Anisotropic chiral Rabi model: lowest level of a sector

A doublet (σz = ±1, σ₊ = σ₋† = |↑⟩⟨↓|) couples to untruncated oscillators a and b. In units of a's quantum,
H = a†a + 1.25b†b + 0.2(aσ₊ + a†σ₋) + 1.5(b†σ₊ + bσ₋).
Enclose the lowest energy E among the states that H connects to |0,0,↓⟩ (no quanta in a, none in b).

Bounds, which may include a small safety margin, are rounded outwards (lower ones down, upper ones up). Gaps, misses and percentage errors come from the printed numbers.

aσ₊ annihilates |0,0,↓⟩, and b†σ₊ and a†σ₋ alternately generate |0,0,↓⟩, |0,1,↑⟩, |1,1,↓⟩, |1,2,↑⟩, |2,2,↓⟩, …. In this chain d(n) = ⟨n|H|n⟩ and β(n) = ⟨n−1|H|n⟩², counting sites from 0.
|j,j,↓⟩: d(2j) = j + 1.25j = 2.25j, β(2j) = 0.04j.
|j,j+1,↑⟩: d(2j+1) = 2.25j + 1.25, β(2j+1) = 2.25(j+1).
Thus d = 0, 1.25, 2.25, 3.5, 4.5, 5.75, 6.75, 8, … and β = 0, 2.25, 0.04, 4.5, 0.08, 6.75, 0.12, 9, ….

For any weight q > 0, a link can lower the energy by at most qψ(n)² + (β/q)ψ(n−1)², by a completed square. So H ≥ diag R, with R(n) = d(n) − q(n) − β(n+1)/q(n+1) and q(0) = 0. The weights q(2j) = 2j and q(2j+1) = 2(j+1) give
R(2j) = 2.25j − 2j − 1.125 = 0.25j − 1.125,
R(2j+1) = 2.25j + 1.25 − 2(j+1) − 0.02 = 0.25j − 0.77.
So R = −1.125, −0.77, −0.875, −0.52, −0.625, … and E ≥ R(0) = −1.125.

Now keep sites 0 to 3 exact. Beyond site 3, R(n) ≥ R(4) = −0.625 ≥ x = −1.007, so there the pivots of H − x, eliminated inwards by p(n) = d(n) − x − β(n+1)/p(n+1), are at least q(n). From q(4) = 4, rounding down:
p(3): 4.507 − 0.08/4 → 4.487
p(2): 3.257 − 4.5/4.487 → 2.254
p(1): 2.257 − 0.04/2.254 → 2.239
p(0): 1.007 − 2.25/2.239 → 0.002
All are positive, so E ≥ −1.007. The state ψ = (50, −34, 3, −1) has Σψ² = 3666 and Σdψ² = 1445 + 20.25 + 3.5 = 1468.75, and the links subtract 2(1700√2.25 + 102√0.04 + 3√4.5) ≥ 5153.5, so ⟨H⟩ ≤ (1468.75 − 5153.5)/3666 ≤ −1.005.

The coupling lowers the level by S = d(0) − E ≈ 1.01. Each row is a separate certificate, whose pivots keep more digits than the worked ones.
last site kept | lower (pivots) | upper (chain cut there) | gap/S | time
1 | −1.0062 | −0.9999 | 0.0062 | 4 ms
2 | −1.0058 | −1.0037 | 0.0021 | 4 ms
3 | −1.005486 | −1.005474 | 1.2e-5 | 5 ms
4 | −1.0054844 | −1.0054823 | 2.1e-6 | 4 ms
5 | −1.0054841217 | −1.0054841152 | 6.4e-9 | 3 ms

The bound −1.125 misses by 12% of S, of which 92.6% is ⟨R⟩ − R(0) and 7.4% the dropped squares. Uncertified, ⟨a†a⟩ ≈ 0.00299, ⟨b†b⟩ ≈ 0.313 and ⟨σz⟩ ≈ −0.381.

Second-order perturbation theory about site 0 gives 0 − 2.25/1.25 ≈ −1.800, which is too low by 79% of S. Fourth order adds (2.25/1.25²)(2.25/1.25 − 0.04/2.25) ≈ 2.566, and the sum, 0.766, is too high by 175% of S.

With the couplings scaled by λ, new round weights, and the miss and S taken from each row's upper bound:
λ | bound from the least R | E | its miss/S
0.25 | −0.11250 | [−0.10395, −0.10394] | 8.2%
0.5 | −0.3750 | [−0.3521, −0.3520] | 6.5%
1.5 | −2.250 | [−1.727, −1.726] | 30%
2 | −4.50 | [−2.48, −2.47] | 82%
3 | −9.00 | [−4.12, −4.11] | 119%